Frustrating spins 1 on a tetrahedron

All 4 sites have spin s = 1. H = Σ J Sᵢ·Sⱼ over 6 bonds:
J = 3 on 2–3
J = 2 on 1–2, 2–4
J = x on 1–3, 1–4, 3–4
As x rises from 0, bound the first point x* at which the ground state's total spin changes.

Bounds are rounded outwards (lower ones down, upper ones up), and the intercepts and slopes of the states' lines are rounded up. Percentages come from the printed bounds.

Write H = A + xB. For x ≤ 0, Lieb–Mattis applies to the sublattices {1,3,4} and {2}, of spins 3×1 = 3 and 1, so S = 2. Let E be the lowest energy with S = 2, and F that of the other 4 sectors. Certified diagonalization (<0.1 s) gives, at x = 0:
S | multiplets | energy ≥ | slope ⟨B⟩ ≤
0 | 3 | −6.001 | −1.999
1 | 6 | −7.585 | −0.035
2 | 6 | −9.421 | 2.964
3 | 3 | −2.465 | 2.944
4 | 1 | 6.999 | 3.001

Split B into solvable pieces, with S(…) summing spins:
  0.5 S(1,3,4)² ≥ 0
Subtract the squares' s(s+1) terms, 1.5×2 = 3. So B ≥ −3. By Weyl, F ≥ −7.585 − 3x while E's state at x = 0 gives E ≤ −9.42 + 2.964x, so x* ≥ 1.835/5.964 ≥ 0.307.

E and F are concave, so they lie above their chords and below their states' lines ⟨A⟩ + x⟨B⟩. The spin holds while one of E's lines is under F's chords, and has changed once one of F's lines is under E's chords. A coarse scan first finds the spin changed at x = 1, so start there.
x = 1: E ≥ −6.486 with line −9.371 + 2.886x, and F ≥ −8.001 (S = 0) with line −5.999 − 1.999x.
  −9.42 + 2.964x minus F's chord is −1.835 at 0 and 1.545 at 1, so x* ≥ 1×1.835/3.38 ≥ 0.542.
  S = 1's line from x = 0, −7.584 − 0.035x, minus E's chord is 1.837 at 0 and −1.133 at 1, so x* ≤ 1×1.837/2.97 ≤ 0.619.
x = 0.6: E ≥ −7.651 with line −9.41 + 2.934x, and F ≥ −7.614 (S = 1) with line −7.575 − 0.063x.
  [0, 0.6] is safe: at worst, at 0.6, −7.649 < −7.614.
  −9.41 + 2.934x minus F's chord is −0.0356 at 0.6 and 1.525 at 1, so x* ≥ 0.6 + 0.4×0.0356/1.5606 ≥ 0.6091.
  −7.575 − 0.063x minus E's chord is 0.0382 at 0.6 and −1.152 at 1, so x* ≤ 0.6 + 0.4×0.0382/1.1902 ≤ 0.6129.
x = 0.615: E ≥ −7.6065 with line −9.4095 + 2.9319x, and F ≥ −7.6141 (S = 1) with line −7.5746 − 0.0641x.
  −9.4095 + 2.9319x minus F's chord is −0.03636 at 0.6 and 0.0077185 at 0.615, so x* ≥ 0.6 + 0.015×0.03636/0.0440785 ≥ 0.6123.
  −7.5746 − 0.0641x minus E's chord is 0.03794 at 0.6 and −0.0075215 at 0.615, so x* ≤ 0.6 + 0.015×0.03794/0.0454615 ≤ 0.6126.

So 0.6123 ≤ x* ≤ 0.6126. The width is 0.049% of the lower end, and Weyl's bound reached 50% of that end. To first order in x, S = 1 would cross at (−7.585 + 9.421)/(2.964 + 0.035) ≈ 0.612. Classical spins start to cant near 0.667. Further diagonalization finds a ground state with S = 1 at x = 0.614; S = 0 at x = 1, 2, 3 and 4; S = 1 at x = 6, 10 and 20.